Ising triangular-lattice fragment of six spins with a uniform cavity mode

With Pauli matrices X, Y, Z, and no cut-off on the quanta, whose energy is the unit,
H = h + a†a + gV(a + a†), g = 0.2,
h = 0.5(X₁ + X₂ + X₃ + X₄ + X₅ + X₆) + 0.5(Z₁Z₂ + Z₂Z₃ + Z₂Z₆ + Z₃Z₄ + Z₃Z₅ + Z₃Z₆ + Z₄Z₅),
V = Z₁ + Z₂ + Z₃ + Z₄ + Z₅ + Z₆.
Enclose the lowest energy E.

Bounds are rounded outwards (lower ones down, upper ones up). Gaps come from the printed numbers.

h has the lowest level −3.5978. With |A|² = A†A, dropping |a + gV|² leaves h − 0.04V² ≥ −3.733, where
V² = 6 + 2(Z₁Z₂ + Z₁Z₃ + Z₁Z₄ + Z₁Z₅ + Z₁Z₆ + Z₂Z₃ + Z₂Z₄ + Z₂Z₅ + Z₂Z₆ + Z₃Z₄ + Z₃Z₅ + Z₃Z₆ + Z₄Z₅ + Z₄Z₆ + Z₅Z₆).
The bound ignores the commutators
C = [h, V] = −i(Y₁ + Y₂ + Y₃ + Y₄ + Y₅ + Y₆),
D = [V, C] = −2(X₁ + X₂ + X₃ + X₄ + X₅ + X₆),
C†C = 6 + 2(Y₁Y₂ + Y₁Y₃ + Y₁Y₄ + Y₁Y₅ + Y₁Y₆ + Y₂Y₃ + Y₂Y₄ + Y₂Y₅ + Y₂Y₆ + Y₃Y₄ + Y₃Y₅ + Y₃Y₆ + Y₄Y₅ + Y₄Y₆ + Y₅Y₆).

Eigenstates have ⟨[H, Va]⟩ = ⟨(C − V)a − gV²⟩ = 0. Adding cg times this and its adjoint turns the square into |a + g(1 − c)V − gcC|², and leaves h − g²[(1 + c²)V² − c(1 − c)D + c²C†C]. Its lowest level, a lower bound on E for any c, is at least −3.690 at c = 0.15, −3.685 at 0.2, −3.685 at 0.25, −3.689 at 0.3 and −3.712 at 0.4 (near the best of eleven values tried, 20 ms in all). For c = 0.25 the operator is
h − 0.0425V² + 0.0075D − 0.0025C†C = −0.27 + 0.485(X₁ + X₂ + X₃ + X₄ + X₅ + X₆) − 0.005(Y₁Y₂ + Y₁Y₃ + Y₁Y₄ + Y₁Y₅ + Y₁Y₆ + Y₂Y₃ + Y₂Y₄ + Y₂Y₅ + Y₂Y₆ + Y₃Y₄ + Y₃Y₅ + Y₃Y₆ + Y₄Y₅ + Y₄Y₆ + Y₅Y₆) + 0.415(Z₁Z₂ + Z₂Z₃ + Z₂Z₆ + Z₃Z₄ + Z₃Z₅ + Z₃Z₆ + Z₄Z₅) − 0.085(Z₁Z₃ + Z₁Z₄ + Z₁Z₅ + Z₁Z₆ + Z₂Z₄ + Z₂Z₅ + Z₄Z₆ + Z₅Z₆).

The adiabatic bound works with the coordinate q = (a + a†)/2 instead. The zero-point energy of an oscillator of frequency κ gives a†a ≥ (1 − κ²)q² − (1 − κ)/2, and what is left can be minimized at each q. The lowest level of h + 0.4qV is concave in q, so it lies above its chords, and its slope is at most 2.4 in size. At q = 0, ±0.2, …, ±1.4 it is at least −3.598, −3.613, −3.655, −3.725, −3.82, −3.938, −4.079, −4.241. With κ = 0.65 the worst piece is −3.598 − 0.075q + 0.5775q² − 0.175, at q ≈ 0.065, so E ≥ −3.776. A finer and wider grid gives −3.699 at κ = 0.8, and a coherent state at q = 0 gives E ≤ −3.597.

Ritz gives −3.6473 with 1 quantum, −3.65192 with 2 and −3.6523889 with 4. From below, E ≥ x if every 64×64 pivot Fₙ = h + n − x − (n + 1)g²VFₙ₊₁⁻¹V is positive, where a completed square shows Fₙ ≥ n/2 for large n. With that and Ritz at 17 quanta, E is in [−3.6523918, −3.6523917] (0.1 s). Relative to the shift from h's level (≈ 0.0546) the gaps are 148% (square), 60% (commutator) and 85% (adiabatic).

uncertified means | h | V² | D | C†C
lowest level at c = 0 | −3.59 | 3.67 | 10.59 | 8.83
at c = 0.25 | −3.59 | 3.61 | 10.53 | 8.96
Ritz state, with ⟨a†a⟩ ≈ 0.030 | −3.56 | 3.46 | 10.36 | 9.71

As g varies, with the lower bounds on the left:
g | square | commutator (c) | adiabatic (κ) | E | coherent state
0.05 | −3.606 | −3.603 (0.2) | −3.606 (0.985) | [−3.601, −3.600] | −3.597
0.1 | −3.630 | −3.618 (0.2) | −3.623 (0.95) | [−3.611, −3.610] | −3.597
0.15 | −3.671 | −3.645 (0.25) | −3.654 (0.9) | [−3.628, −3.627] | −3.597
0.2 | −3.733 | −3.685 (0.25) | −3.699 (0.8) | [−3.653, −3.652] | −3.597
0.3 | −3.945 | −3.833 (0.25) | −3.857 (0.5) | [−3.746, −3.745] | −3.597
0.4 | −4.432 | −4.274 (0.2) | −4.370 (0.1) | [−4.064, −4.063] | −3.899